Casimir bounds for Mn₁₂Cu₄ as a 16-site fragment of the honeycomb lattice

Sites 1, 2, 15, 16 are Cu²⁺ (s = 1/2); sites 3…14 are Mn²⁺ (s = 5/2). H = Σ J Sᵢ·Sⱼ over 18 bonds (model values, cm⁻¹):
J = 10 on 1–3, 2–4, 13–15, 14–16
J = −10 on 1–2, 15–16
J = 3 on 3–5, 4–6, 5–6, 5–8, 6–9, 7–8, 8–11, 9–10, 9–12, 11–12, 11–13, 12–14
Bound E₀, the lowest of its 3.5×10¹⁰ energies, by splitting H into solvable pieces.

Bounds, including those in the coupled state's steps, are rounded outwards (lower ones down, upper ones up). Gaps, the slack and its shares come from the printed numbers.

If H is a sum of pieces, E₀ is at least the sum of their lowest eigenvalues. S(A) sums the spins on the sites A, so S(A)² = Σ s(s+1) + 2Σ Sᵢ·Sⱼ. Two such spins of sizes a and b, coupled to c (written a ⊗ b → c), have S(A)·S(B) = [c(c+1) − a(a+1) − b(b+1)]/2. Images are under the 4 symmetries generated by (1 2)(3 4)(5 6)(7 10)(8 9)(11 12)(13 14)(15 16) and (1 15)(2 16)(3 13)(4 14)(5 11)(6 12).

Minimizing each bond, E₀ ≥ −2×10×(1/2)×(1/2) − 4×10×(1/2)×(5/2 + 1) − 12×3×(5/2)×(5/2 + 1) = −390. That would need S₅·S(3,6,8) = −3×8.75 = −26.25, below its minimum −21.25.

A star is a site with some of its neighbours. A linear program shares the couplings among stars:
  3 S₈·S(5,7,11) ≥ −3×(5/2)×(15/2 + 1) = −63.75; likewise S₉·S(6,10,12)
  1.5 S₃·S(1,5) ≥ −1.5×(5/2)×(3 + 1) = −15; likewise S₄·S(2,6), S₁₃·S(11,15) and S₁₄·S(12,16)
  1.5 S₅·S(3,6) ≥ −1.5×(5/2)×(5 + 1) = −22.5; likewise S₆·S(4,5), S₁₁·S(12,13) and S₁₂·S(11,14)
  −10 S₁·S₂ ≥ −10×(1/2)×(1/2) = −2.5; likewise S₁₅·S₁₆
  8.5 S₁·S₃ ≥ −8.5×(1/2)×(5/2 + 1) = −14.875; likewise S₂·S₄, S₁₃·S₁₅ and S₁₄·S₁₆
Pairs in several pieces get their full J: 8.5 + 1.5 = 10 on 1–3; 2×1.5 = 3 on 3–5, 5–6 (and pairs equivalent by symmetry). So E₀ ≥ −2×63.75 − 4×15 − 4×22.5 − 2×2.5 − 4×14.875 = −342.

Any state's mean energy bounds E₀ from above. A collinear state with 2, 3, 6, 8, 10, 12, 13, 16 down frustrates 1–2, 15–16 and gives −12×18.75 − 4×12.5 + 2×2.5 = −270. In a coupled state Sᵢ acts as gᵢS(A) (projection theorem), with g = 1 at first. Joining A to B adds the energy K times the product S(A)·S(B), where K = Σ J gᵢgⱼ over the bonds between them:
  Align S(5,7,11) to 15/2: g = 1/3.
  Align S(6,10,12) to 15/2: g = 1/3.
  S₂ with S₄, 1/2 ⊗ 5/2 → 2: product (6 − 0.75 − 8.75)/2 = −1.75, K = 10, energy −17.5; g scales by (0.75 − 1.75)/6 = −1/6 and 7/6.
  S₁₄ with S₁₆, 5/2 ⊗ 1/2 → 2: product (6 − 8.75 − 0.75)/2 = −1.75, K = 10, energy −17.5; g scales by (8.75 − 1.75)/6 = 7/6 and −1/6.
  S(6,10,12) with S₉, 15/2 ⊗ 5/2 → 5: product (30 − 63.75 − 8.75)/2 = −21.25, K = 3×3×(1/3) = 3, energy −63.75; g scales by (63.75 − 21.25)/30 = 17/12 and −5/12.
  S₁ with S₃, 1/2 ⊗ 5/2 → 2: product (6 − 0.75 − 8.75)/2 = −1.75, K = 10, energy −17.5; g scales by (0.75 − 1.75)/6 = −1/6 and 7/6.
  S₁₃ with S₁₅, 5/2 ⊗ 1/2 → 2: product (6 − 8.75 − 0.75)/2 = −1.75, K = 10, energy −17.5; g scales by (8.75 − 1.75)/6 = 7/6 and −1/6.
  S(5,7,11) with S₈, 15/2 ⊗ 5/2 → 5: product (30 − 63.75 − 8.75)/2 = −21.25, K = 3×3×(1/3) = 3, energy −63.75; g scales by (63.75 − 21.25)/30 = 17/12 and −5/12.
  S(5,7,8,11) with S(14,16), 5 ⊗ 2 → 7: product (56 − 30 − 6)/2 = 10, K = 0, energy 0; g scales by (30 + 10)/56 = 5/7 and 2/7.
  S(1,3) with S(6,9,10,12), 2 ⊗ 5 → 7: product (56 − 6 − 30)/2 = 10, K = 0, energy 0; g scales by (6 + 10)/56 = 2/7 and 5/7.
  S(1,3,6,9,10,12) with S(13,15), 7 ⊗ 2 → 9: product (90 − 56 − 6)/2 = 14, K = 0, energy 0; g scales by (56 + 14)/90 = 7/9 and 2/9.
  S(1,3,6,9,10,12,13,15) with S(2,4), 9 ⊗ 2 → 7: product (56 − 90 − 6)/2 = −20, K = −10×(−1/6)×(−1/27) + 3×(85/324)×(7/6) = 185/216, energy −925/54; g scales by (90 − 20)/56 = 5/4 and −1/4.
  S(1,2,3,4,6,9,10,12,13,15) with S(5,7,8,11,14,16), 7 ⊗ 7 → 0: product (0 − 56 − 56)/2 = −56, K = 2×3×(35/108)×(85/252) + 2×3×(425/1296)×(85/252) + 3×(425/1296)×(1/3) − 10×(−1/21)×(−5/108) > 1.62542, energy < −91.023.
So E₀ ≤ −4×17.5 − 2×63.75 − 925/54 − 91.023 < −305.65, with S = 0.

method | certified E₀ | relative gap to −317.13
18 bonds | ≥ −390.00 | 23%
+ 32 stars | ≥ −342.00 | 7.8%
+ mixtures of S(A)², S(B)², S(A)·S(B) on pairs, ≤ 6 connected sites, stars or bicliques (0.3 s) | ≥ −341.12 | 7.6%
SDP, ⟨O†O⟩ ≥ 0 for O linear in the spins (37 moments, <0.1 s) | ≥ −404.81 | 28%
SDP, O quadratic (1811 moments, 6 s) | ≥ −317.78 | 0.20%
collinear | ≤ −270.00 | 15%
coupled | ≤ −305.65 | 3.6%
matrix-product state (80 multiplets kept, S = 0, 2 s) | ≤ −317.13 | 0

Uncertified ⟨Sᵢ·Sⱼ⟩, averaged over images, in the matrix-product state (coupled state in brackets): −0.06 (−0.12) on 1–2, −1.73 (−1.75) on 1–3, −7.21 (−6.12) on 3–5, −6.52 (−6.19) on 5–6, −6.55 (−7.08) on 5–8, −7.47 (−7.08) on 7–8. The last split's slack, −317.13 + 342 = 24.87, divides among its pieces by how far their means in that state (from unrounded correlations) exceed their minima:
piece | mean | minimum | share with images
1.5 S₅·S(3,6) | −20.6 | −22.5 | 31%
1.5 S₃·S(1,5) | −13.4 | −15 | 26%
−10 S₁·S₂ | 0.57 | −2.5 | 25%
3 S₈·S(5,7,11) | −61.7 | −63.75 | 16%
8.5 S₁·S₃ | −14.72 | −14.875 | 2%